Quantum free energy of a two-particle Fermi–Pasta–Ulam chain at T = 1

With ħ and Boltzmann's constant 1, H = (p_x² + p_y²)/2 + V on the whole plane, and V = x² − xy + y² + (1/4)x⁴ + (1/4)y⁴ + (1/4)(x − y)⁴. Bound F = −T ln Z, where Z = tr e^(−H/T).

Bounds are rounded outwards (lower ones down, upper ones up), and the gaps between them come from the printed numbers, unless stated otherwise.

Expanded, V = (1/2)x⁴ − x³y + (3/2)x²y² − xy³ + (1/2)y⁴ + x² − xy + y².

Take a Gaussian state centred at 0 with covariances [2/5, 4/25; 4/25, 2/5] in position and [4/3, −1/6; −1/6, 4/3] in momentum. By Wick, ⟨x⁴⟩ = 12/25, ⟨x³y⟩ = 24/125, ⟨x²y²⟩ = 132/625, ⟨xy³⟩ = 24/125, ⟨y⁴⟩ = 12/25, ⟨x²⟩ = 2/5, ⟨xy⟩ = 4/25 and ⟨y²⟩ = 2/5, so ⟨H⟩ = 4/3 + 6/25 − 24/125 + 198/625 − 24/125 + 6/25 + 2/5 − 4/25 + 2/5 = 4474/1875. The covariances' product has eigenvalues (n + ½)² = 9/25, 49/75, and those Bose occupations give the entropy S = Σ[(n + 1)ln(n + 1) − n ln n] ≈ 1.049434. Any state has ⟨H⟩ − TS ≥ F (Gibbs–Bogoliubov), so F ≤ 1.3367.

Oscillator states |n,m⟩ of frequencies 9/4 and 9/4 have ⟨H⟩ = (4/27)n² + (8/27)nm + (4/27)m² + (403/216)n + (403/216)m + 43/24, whose lowest values are 1.792, 3.806, 3.806, 6.116, 6.116, 6.116. By Peierls's inequality their Boltzmann factors sum to at most Z, so all those with n, m ≤ 17 together give F ≤ 1.5210.

From below, V = (3/2)x² − (3/2)xy + (3/2)y² − 3/16 + P with P = (1/4)(x² − 1/2)² + (1/4)(y² − 1/2)² + (1/4)(x² − 2xy + y² − 1/2)² ≥ 0. Dropping P lowers every level, and leaves a harmonic well with floor −3/16, Hessian [3, −3/2; −3/2, 3] and ω² = 3/2, 9/2. The floor plus Σ T ln(2 sinh(ω/2T)), about −0.18750 + 0.26447 + 0.93297, gives F ≥ 1.0099.

Golden–Thompson, tr e^(A+B) ≤ tr e^A e^B, puts F above its classical value: Z ≤ (T/2π) ∫e^(−V/T). The first factor is 0.159155, and interval arithmetic puts the integral at most 2.3787, so F ≥ 0.9713.

Jensen's inequality for paths about their centroid (Feynman–Hibbs) smears V with variance 1/(12T) = 1/12 into (1/2)x⁴ − x³y + (3/2)x²y² − xy³ + (1/2)y⁴ + (11/8)x² − (3/2)xy + (11/8)y² + 19/96. The same formula then bounds Z from below, with an integral of at least 1.65616, so F ≤ 1.3334.

Another split, picked for its gap in a larger basis, is V = (9/2)x² − (9/2)xy + (9/2)y² − 147/16 + P with P = (1/4)(x² − 7/2)² + (1/4)(y² − 7/2)² + (1/4)(x² − 2xy + y² − 7/2)². Now keep P, and let Π project on the harmonic well's states of few quanta. The levels of ΠHΠ bound F from above. Replacing P by the smaller PΠ(ΠPΠ)⁻¹ΠP (Bazley–Fox) bounds it from below, and changes only finitely many harmonic levels, so the rest sum exactly. Gaps are relative to the estimated mean energy above V's minimum, Δ ≈ 2.33.
quanta | states | F ≥ | F ≤ | gap/Δ | time
1 | 3 | −2.466 | 1.602 | 175% | <0.01 s
2 | 6 | −0.558 | 1.409 | 84% | <0.01 s
4 | 15 | 1.223 | 1.321 | 4.2% | <0.01 s
6 | 28 | 1.3122 | 1.3143 | 0.090% | 0.01 s
8 | 45 | 1.313883 | 1.313951 | 0.0029% | 0.01 s
12 | 91 | 1.3139199 | 1.3139203 | 1.7×10⁻⁵% | 0.04 s
With 28 states the first levels lie in [1.6834, 1.6835], [3.0301, 3.0306], [4.142, 4.144], [4.5316, 4.5325], [5.649, 5.652], [6.14, 6.17]. With the first split, 45 states would leave an unrounded gap of 0.021% of Δ. That split's harmonic bound beats the first row's lower bound.

These are the bounds on F over a range of temperatures, with each simple method's parameters chosen anew.
T | harmonic: F ≥ | classical: F ≥ | 91 states | Gaussian: F ≤ | Peierls: F ≤ | Hibbs: F ≤
2 | −0.848 | −0.463 | [−0.241, −0.240] | −0.178 | 0.178 | −0.235
1 | 1.009 | 0.971 | [1.313, 1.314] | 1.337 | 1.521 | 1.334
1/2 | 1.438 | 1.106 | [1.645, 1.646] | 1.656 | 1.766 | 1.747
1/4 | 1.497 | 0.873 | [1.682, 1.683] | 1.692 | 1.782 | 2.218